Building Bazley's bound for ¹A₁, ³A₁ and ³B₂ in BH₃⁶⁺ (60° rhombus, R = 1.25 bohr)

Two electrons move in the continuum around fixed nuclei: B, H(1), H(2) and H(3) go round a rhombus of side R, whose angle at B is 60°, where R = 1.25. In atomic units Ĥ = h₁ + h₂ + 1/r₁₂, with h = −∇²/2 − 5/r_B − 1/r_H(1) − 1/r_H(2) − 1/r_H(3). Energies omit the nuclear repulsion, 3·1/1.25 + 2·5/1.25 + 5/2.165 ≈ 12.709. The point group is C2v, with B at (0, 0, 0.54), H(1) at (0, 0.63, −0.54), H(2) at (0, 0, −1.62) and H(3) at (0, −0.63, −0.54). In each of the sectors ¹A₁ (totally symmetric), ³A₁ and ³B₂ (transforming like y), the levels are E₀ ≤ E₁ ≤ …, with each multiplet counted once. Which configurations carry the lower bound on E₀?

Bounds are rounded outwards (lower ones down, upper ones up). Gaps and percentages come from the printed numbers.

The states of h below −2.28 are counted by the eigenvalues above 1 of its Birman–Schwinger kernel. Expanding that in 1540 Sturmians, with a bound on the rest, shows that eigenvalue number 16 is at most 0.968, so there are only 15: 8×a₁ + 3×b₂ + 3×b₁ + a₂. Gaussian orbitals |i⟩ approximate those, and 6×a₁ + 2×b₂ + 2×b₁ + a₂ more, marked °, allow for correlation. Bounds on their residuals prove h ≥ Σ eᵢ|i⟩⟨i| − 2.28(1 − P), where P projects on all 26. These are the main ones used below, with their radius about the centre of charge, their mean inverse distance from each kind of centre (which shows where they sit) and their e:

orbital | √⟨r²⟩ | ⟨1/r_B⟩ | ⟨1/r_H(1)⟩ | ⟨1/r_H(2)⟩ | e
1a₁ | 0.635 | 5.00 | 0.81 | 0.46 | −14.573
2a₁ | 0.907 | 1.18 | 1.30 | 0.75 | −6.165
1b₂ | 1.07 | 1.23 | 0.95 | 0.51 | −5.255
3a₁ | 1.4 | 1.32 | 0.58 | 0.38 | −4.600
4a₁ | 1.5 | 0.82 | 0.87 | 1.27 | −3.998
2b₂ | 1.4 | 0.84 | 1.00 | 0.64 | −3.595
5a₁ | 1.9 | 0.67 | 0.67 | 0.49 | −2.981
3b₂ | 2.2 | 0.62 | 0.54 | 0.38 | −2.658
7a₁ | 2.1 | 0.67 | 0.67 | 0.88 | −2.415
8a₁ | 2.7 | 0.64 | 0.38 | 0.30 | −2.360
9a₁° | 1.7 | 0.68 | 0.80 | 1.38 | −1.905
4b₂° | 1.3 | 1.50 | 1.21 | 0.58 | −1.678
5b₂° | 1.5 | 1.66 | 0.91 | 0.47 | −0.713
12a₁° | 1.4 | 1.72 | 1.03 | 0.50 | −0.130
13a₁° | 1.3 | 2.26 | 0.84 | 0.62 | 0.133
14a₁° | 1.0 | 4.88 | 1.09 | 0.57 | 1.056

Without repulsion a configuration has its bare energy, the sum of its e. A state with an electron outside P is only known to lie above −14.573 − 2.28 = −16.853, a ceiling on every bound from these orbitals. Bazley's projection restores part of the repulsion: by Cauchy–Schwarz, 1/r₁₂ is at least the operator that is (Q r₁₂ Q)⁻¹ on a set Q of configurations and 0 elsewhere, so that replacement lowers every level. A bound is set either by an eigenvalue of the matrix inside Q or by something left outside. Q starts from the lowest configuration. Each later step adds the lowest one outside if that holds the bound down, and otherwise the one that gains most at that step. The first few give a certificate: with their bare energies D on a diagonal and a rounded matrix M ≥ Q r₁₂ Q, completing squares in D + M⁻¹ − x leaves as many negative ones as there are eigenvalues below x. That is done with the exact M⁻¹ and shown rounded, without terms under 0.0005, and rounding M and x can leave it a little below the table's row for the same configurations. The conclusions use each table's last row, and not these short certificates.

¹A₁ has 14·15/2 (a₁⊗a₁) + 5·6/2 (b₂⊗b₂) + 5·6/2 (b₁⊗b₁) + 2·3/2 (a₂⊗a₂) = 138 configurations. From above, 128 correlated Gaussians give −26.1737, which leaves 2.9723 to recover from bare (1a₁)².

added to Q | its bare energy | bound set by | E₀ ≥ | recovered
(1a₁)² | −14.573 − 14.573 = −29.146 | Q's matrix | −26.864 | 76.8%
1a₁ 14a₁° | −14.573 + 1.056 = −13.517 | Q's matrix | −26.819 | 78.3%
1a₁ 3a₁ | −14.573 − 4.600 = −19.173 | Q's matrix | −26.763 | 80.2%
1a₁ 2a₁ | −14.573 − 6.165 = −20.738 | Q's matrix | −26.732 | 81.2%
1a₁ 8a₁ | −14.573 − 2.360 = −16.933 | Q's matrix | −26.708 | 82.0%
1a₁ 12a₁° | −14.573 − 0.130 = −14.703 | Q's matrix | −26.671 | 83.3%
1a₁ 4a₁ | −14.573 − 3.998 = −18.571 | Q's matrix | −26.648 | 84.0%
all 138 |  | Q's matrix | −26.464 | 90.2%

For the first three, with x = −26.769:

rows of M | rows of M⁻¹, to four decimals | diagonal of D + M⁻¹ − x
0.439  −0.087  −0.099 | 2.3906  0.2883  0.2466 | 0.0136
−0.087  0.813  −0.107 | 0.2883  1.2809  0.1526 | 14.5329
−0.099  −0.107  1.085 | 0.2466  0.1526  0.9592 | 8.5552

The quadratic form is about 14.533(v₂ + 0.020v₁ + 0.011v₃)² + 8.554(v₃ + 0.028v₁)² + 0.0010v₁². Outside Q nothing is below 1a₁ 2a₁ at −20.738, so E₀ ≥ −26.769, against the table's −26.763.

³A₁ has 14·13/2 (a₁⊗a₁) + 5·4/2 (b₂⊗b₂) + 5·4/2 (b₁⊗b₁) + 2·1/2 (a₂⊗a₂) = 112 configurations. From above, 256 correlated Gaussians give −19.7768, which leaves 0.9612 to recover from bare 1a₁ 2a₁.

added to Q | its bare energy | bound set by | E₀ ≥ | recovered
1a₁ 2a₁ | −14.573 − 6.165 = −20.738 | Q's matrix | −19.885 | 88.7%
1a₁ 4a₁ | −14.573 − 3.998 = −18.571 | Q's matrix | −19.856 | 91.8%
1a₁ 7a₁ | −14.573 − 2.415 = −16.988 | Q's matrix | −19.849 | 92.5%
1a₁ 14a₁° | −14.573 + 1.056 = −13.517 | Q's matrix | −19.843 | 93.1%
1a₁ 5a₁ | −14.573 − 2.981 = −17.554 | Q's matrix | −19.837 | 93.7%
1a₁ 9a₁° | −14.573 − 1.905 = −16.478 | Q's matrix | −19.830 | 94.5%
1a₁ 13a₁° | −14.573 + 0.133 = −14.440 | Q's matrix | −19.825 | 95.0%
all 112 |  | Q's matrix | −19.792 | 98.4%

For the first three, with x = −19.85:

rows of M | rows of M⁻¹, to four decimals | diagonal of D + M⁻¹ − x
1.173  −0.316  −0.098 | 0.9073  0.1797  0.0761 | 0.0193
−0.316  1.787  −0.451 | 0.1797  0.6252  0.1342 | 1.9042
−0.098  −0.451  2.232 | 0.0761  0.1342  0.4785 | 3.3405

The quadratic form is about 3.340(v₃ + 0.023v₁ + 0.040v₂)² + 1.899(v₂ + 0.093v₁)² + 0.0011v₁². Outside Q nothing is below 1a₁ 3a₁ at −19.173, so E₀ ≥ −19.85, against the table's −19.849.

³B₂ has 14·5 (a₁⊗b₂) + 5·2 (b₁⊗a₂) = 80 configurations. From above, 256 correlated Gaussians give −18.7728, which leaves 1.0552 to recover from bare 1a₁ 1b₂.

added to Q | its bare energy | bound set by | E₀ ≥ | recovered
1a₁ 1b₂ | −14.573 − 5.255 = −19.828 | Q's matrix | −18.898 | 88.1%
1a₁ 3b₂ | −14.573 − 2.658 = −17.231 | Q's matrix | −18.877 | 90.1%
1a₁ 5b₂° | −14.573 − 0.713 = −15.286 | Q's matrix | −18.856 | 92.1%
1a₁ 2b₂ | −14.573 − 3.595 = −18.168 | Q's matrix | −18.842 | 93.4%
1a₁ 4b₂° | −14.573 − 1.678 = −16.251 | Q's matrix | −18.834 | 94.2%
1b₂ 3a₁ | −5.255 − 4.600 = −9.855 | Q's matrix | −18.828 | 94.8%
2a₁ 2b₂ | −6.165 − 3.595 = −9.760 | Q's matrix | −18.827 | 94.9%
all 80 |  | Q's matrix | −18.794 | 98.0%

For the first three, with x = −18.858:

rows of M | rows of M⁻¹, to four decimals | diagonal of D + M⁻¹ − x
1.076  −0.252  −0.135 | 0.9883  0.1606  0.1701 | 0.0183
−0.252  2.087  −0.506 | 0.1606  0.5568  0.2404 | 2.1838
−0.135  −0.506  1.262 | 0.1701  0.2404  0.9070 | 4.4790

The quadratic form is about 4.479(v₃ + 0.038v₁ + 0.054v₂)² + 2.171(v₂ + 0.070v₁)² + 0.0013v₁². Outside Q nothing is below 1a₁ 2b₂ at −18.168, so E₀ ≥ −18.858, against the table's −18.856.

Taking out of the full Q every configuration with an orbital of one symmetry lowers the bounds by:

orbitals | ¹A₁ | ³A₁ | ³B₂
a₁ | 2.682 (to bare (1a₁)²) | 0.946 (to bare 1a₁ 2a₁) | 1.034 (to bare 1a₁ 1b₂)
b₂ | 0.029 | 0.004 | 1.034 (to bare 1a₁ 1b₂)
b₁ | 0.030 | 0.004 | 0.005
a₂ | under 0.001 | under 0.001 | 0.005

The full bounds took 13 s. In the vector that attains each (uncertified), the slack comes from the projected repulsion and from replacing h by e. Those two parts reach from the unrounded bound up to that vector's own true energy, and so need not add up to the gap to the Gaussians' upper bound. That gap is also given relative to the ionization energy (the ion's ground energy, from a separate trial function, less this level's upper bound: −14.569 + 26.173 = 11.604 for ¹A₁, −14.569 + 19.776 = 5.207 for ³A₁, −14.569 + 18.772 = 4.203 for ³B₂).

sector | leading weights | true − projected repulsion | ⟨h₁ + h₂⟩ − bare | gap
¹A₁ | (1a₁)² 0.993, 1a₁ 2a₁ 0.0018, 1a₁ 3a₁ 0.0018 | 2.8923 − 2.6019 = 0.2904 | 0.0221 | 0.2903 (2.5%)
³A₁ | 1a₁ 2a₁ 0.982, 1a₁ 4a₁ 0.012, 1a₁ 3a₁ 0.0019 | 0.9113 − 0.9026 = 0.0087 | 0.0096 | 0.0152 (0.29%)
³B₂ | 1a₁ 1b₂ 0.973, 1a₁ 2b₂ 0.017, 1a₁ 3b₂ 0.0061 | 0.9892 − 0.9744 = 0.0148 | 0.0165 | 0.0212 (0.50%)